Bounds from closed walks for the attractive Hubbard model on a chain with four-rings and four sites per cell at n = 1

Spin-½ electrons move on an infinite one-dimensional lattice with sites A, B, C and D in each cell. Each cell's bonds, with the far end's cell offset in brackets, are of two types:
  α: A–C, B–D, A–C(1), B–D(1)
  β: C–D, C–D(1)
Coordination numbers are 2 for A and B, and 4 for C and D.

  H = −Σ_bonds t T_ij + Σ_sites U d_i,

with T_ij = Σ_σ (c†_iσ c_jσ + h.c.), n_i = n_i↑ + n_i↓ and d_i = n_i↑ n_i↓. Here t = 1 and U = −2. There is n = 1 electron per site, and e is the ground-state energy per site. What do closed walks prove about e and ⟨d⟩?

Bounds are rounded outwards (lower ones down, upper ones up). Gaps come from the printed bounds, as does the percentage after “at least”, which is rounded down.

The Langer–Mattis bound. The lattice is bipartite, with A and D on one side and B and C on the other, so averaging over particle–hole conjugation makes every ⟨n_iσ⟩ = ½. Then b_iσ = (2n_i,−σ − 1)c_iσ has {b, b†} = 1 and ⟨{c, b†}⟩ = 0, so c and b obey Pauli's principle as two orbitals would. Since d = (c†b + b†c)/4 + n_σ/2, H is quadratic in them apart from U/4 per site, and a level ε of the hopping matrix gives the block [[ε, −0.25], [−0.25, 0]] for each spin. Filling the negative levels gives
  e ≥ −0.5 − avg √(ε² + 0.25),
where avg is the mean over that matrix's spectrum. The Fermi sea in a staggered potential ±Δ, averaged over its sign, has ⟨d_i⟩ = ¼ + m_i², m_i being its staggered shift of ⟨n_i↑⟩. With |U|m² ≥ 2Δm − Δ²/|U|,
  e ≤ −0.5 + Δ²/2 − avg √(ε² + Δ²).

At wave number k the levels solve ε⁴ − (6 + 6 cos k)ε² + 6 + 8 cos k + 2 cos 2k = 0. Let w count the walks of j steps to each site. Then Σw², averaged over the start, is M_2j = avg ε^2j.
  From A (and likewise B), by j:
    1: 1 on C, C(1). Σw² = 2.
    2: 2 on A, D(1); 1 on A(−1), D, A(1), D(2). Σw² = 12.
    3: 6 on C, C(1); 3 on B, B(1); 2 on C(−1), C(2); 1 on B(−1), B(2). Σw² = 100.
    4: 18 on D(1); 12 on A, D, D(2); 8 on A(−1), A(1); 3 on D(−1), D(3); 2 on A(−2), A(2). Σw² = 910.
    5: 50 on C, C(1); 30 on B, B(1); 25 on C(−1), C(2); 15 on B(−1), B(2); 5 on C(−2), C(3); 3 on B(−2), B(3). Σw² = 8568.
    6: 160 on D(1); 120 on D, D(2); 100 on A; 75 on A(−1), A(1); 48 on D(−1), D(3); 30 on A(−2), A(2); 8 on D(−2), D(4); 5 on A(−3), A(3). Σw² = 82236.
  From C (and likewise D), by j:
    1: 1 on A(−1), A, D, D(1). Σw² = 4.
    2: 4 on C; 2 on C(−1), B, C(1); 1 on B(−1), B(1). Σw² = 30.
    3: 9 on D, D(1); 6 on A(−1), A; 3 on D(−1), D(2); 2 on A(−2), A(1). Σw² = 260.
    4: 30 on C; 20 on C(−1), C(1); 18 on B; 12 on B(−1), B(1); 5 on C(−2), C(2); 3 on B(−2), B(2). Σw² = 2380.
    5: 80 on D, D(1); 50 on A(−1), A; 40 on D(−1), D(2); 25 on A(−2), A(1); 8 on D(−2), D(3); 5 on A(−3), A(2). Σw² = 22428.
    6: 260 on C; 195 on C(−1), C(1); 160 on B; 120 on B(−1), B(1); 78 on C(−2), C(2); 48 on B(−2), B(2); 13 on C(−3), C(3); 8 on B(−3), B(3). Σw² = 215292.
So M_2 = (2 × 2 + 2 × 4)/4 = 3, M_4 = (2 × 12 + 2 × 30)/4 = 21, M_6 = (2 × 100 + 2 × 260)/4 = 180, M_8 = (2 × 910 + 2 × 2380)/4 = 1645, M_10 = 15498 and M_12 = 148764.

In x = ε², the square root has negative even derivatives and positive odd ones. So Gauss's quadrature overestimates its mean, and Radau's, with an extra node at x = 0, underestimates it.
  One Gauss node, at M_2: e ≥ −0.5 − √(3 + 0.25) ≥ −2.3028.
  One Radau node, at M_4/M_2 = 7 with weight M_2²/M_4 = 3/7, and Δ = 0.7: −0.5 + 0.245 − (4/7) × 0.7 − (3/7)√(7 + 0.49) gives e ≤ −1.8279.
More nodes are zeros of the orthogonal polynomials P_(j+1) = εP_j − a_j P_(j−1), with a_j = 3, 4, 2.75, 23/12, 2476/759, 391148/156607. An equation with ≈ has rounded coefficients, and the nodes solve the exact one. Each sum is of weight × square root, and its bound is certified from unrounded values.
  Gauss, to M_6: 4x² − 39x + 33 = 0 at 0.93601 and 8.81399; 0.73801 × 1.08904 + 0.26199 × 3.01065 ≈ 1.59248, so e ≥ −2.0925.
  Radau, to M_8, Δ = 0.53: 3x² − 35x + 65 = 0 at 2.31750 and 9.34917; 0.35385 × 0.53000 + 0.43247 × 1.61196 + 0.21368 × 3.10324 ≈ 1.54777, so e ≤ −1.9073.
  Gauss, to M_10: 759x³ − 11331x² + 40586x − 20427 = 0 at 0.59966, 4.62469 and 9.70450; 0.62468 × 0.92177 + 0.20018 × 2.20787 + 0.17514 × 3.15508 ≈ 1.57036, so e ≥ −2.0704.
  Radau, to M_12, Δ = 0.46: x³ − 17.426x² + 82.612x − 81.029 ≈ 0 at 1.321065, 6.179108 and 9.926321; 0.236319 × 0.460000 + 0.467046 × 1.238008 + 0.149843 × 2.527985 + 0.146792 × 3.184010 ≈ 1.533101, so e ≤ −1.9273.
Walks of 16 steps give −2.0631 ≤ e ≤ −1.9323, and of 24 steps give −2.0591 ≤ e ≤ −1.9355, and of 32 steps give −2.0587 ≤ e ≤ −1.9362, in <0.1 s. By Radau's rule the lower formula is at most −2.0583.

Anderson's bound instead spreads one cell of H − μN over equivalent terms of an operator h on the sites A0 B0 C0 B1 C1 D1, numbered from 1, and takes its lowest level over all particle numbers. Sites are named by position, so B1 is site B of cell 1. The best weights, at μ = −1, round to
  h = −2.28(T_13 + T_15)/2 − 1.72(T_26 + T_46)/2 − 2(T_36 + T_56)/2 − 3.89 d_1 − 0.11(d_2 + d_4)/2 − 4 d_6 + 1.94 n_1 + 0.06(n_2 + n_4)/2 + 2 n_6.
With 0, 1, 2, … electrons the lowest levels are about 0.00, −1.53, −3.45, −3.90, −4.656, −4.656, −4.656, −4.651, −4.651, −3.90, −3.45, −1.53, 0.00. The proved minimum gives e ≥ [−4.6559 − 1 × 4]/4 ≥ −2.1640. A separate certificate, not shown, has less rounded coefficients, and its own minimum over all particle numbers gives −2.1634.
Below, U varies, and the best bounds' gap is relative to U/2 minus the upper bound.
U | Langer–Mattis | cluster | upper bound | gap
−0.5 | −1.5641 | −1.7115 | −1.5402 | 1.9%
−1 | −1.7164 | −1.8523 | −1.6680 | 4.1%
−2 | −2.0587 | −2.1634 | −1.9362 | 13%
−4 | −2.8355 | −2.8721 | −2.6219 | 34%
−8 | −4.5759 | −4.5318 | −4.3539 | 50%
The cluster is better at U = −8. At large |U| the two formulas tend to U/2 − 6/|U| and U/2 − 3/|U|.

At U = −2, a matrix-product state of bond dimension 100 improves the upper bound to −1.9829, so at least 38% of the gap between the two 32-step bounds lies on the upper side. Thus −2.0587 ≤ e ≤ −1.9829. The lower bound comes from walks of 32 steps, by a separate certificate that is not shown. Since e is concave in U with slope ⟨d⟩, the chord to U = −0.5 gives ⟨d⟩ ≥ (−1.5641 + 1.9829)/1.5 ≥ 0.279, and that to U = −8 gives ⟨d⟩ ≤ (−1.9829 + 4.5318)/6 ≤ 0.425. Uncertified, the lower formula's slope is 0.362, and the best trial state has 0.323.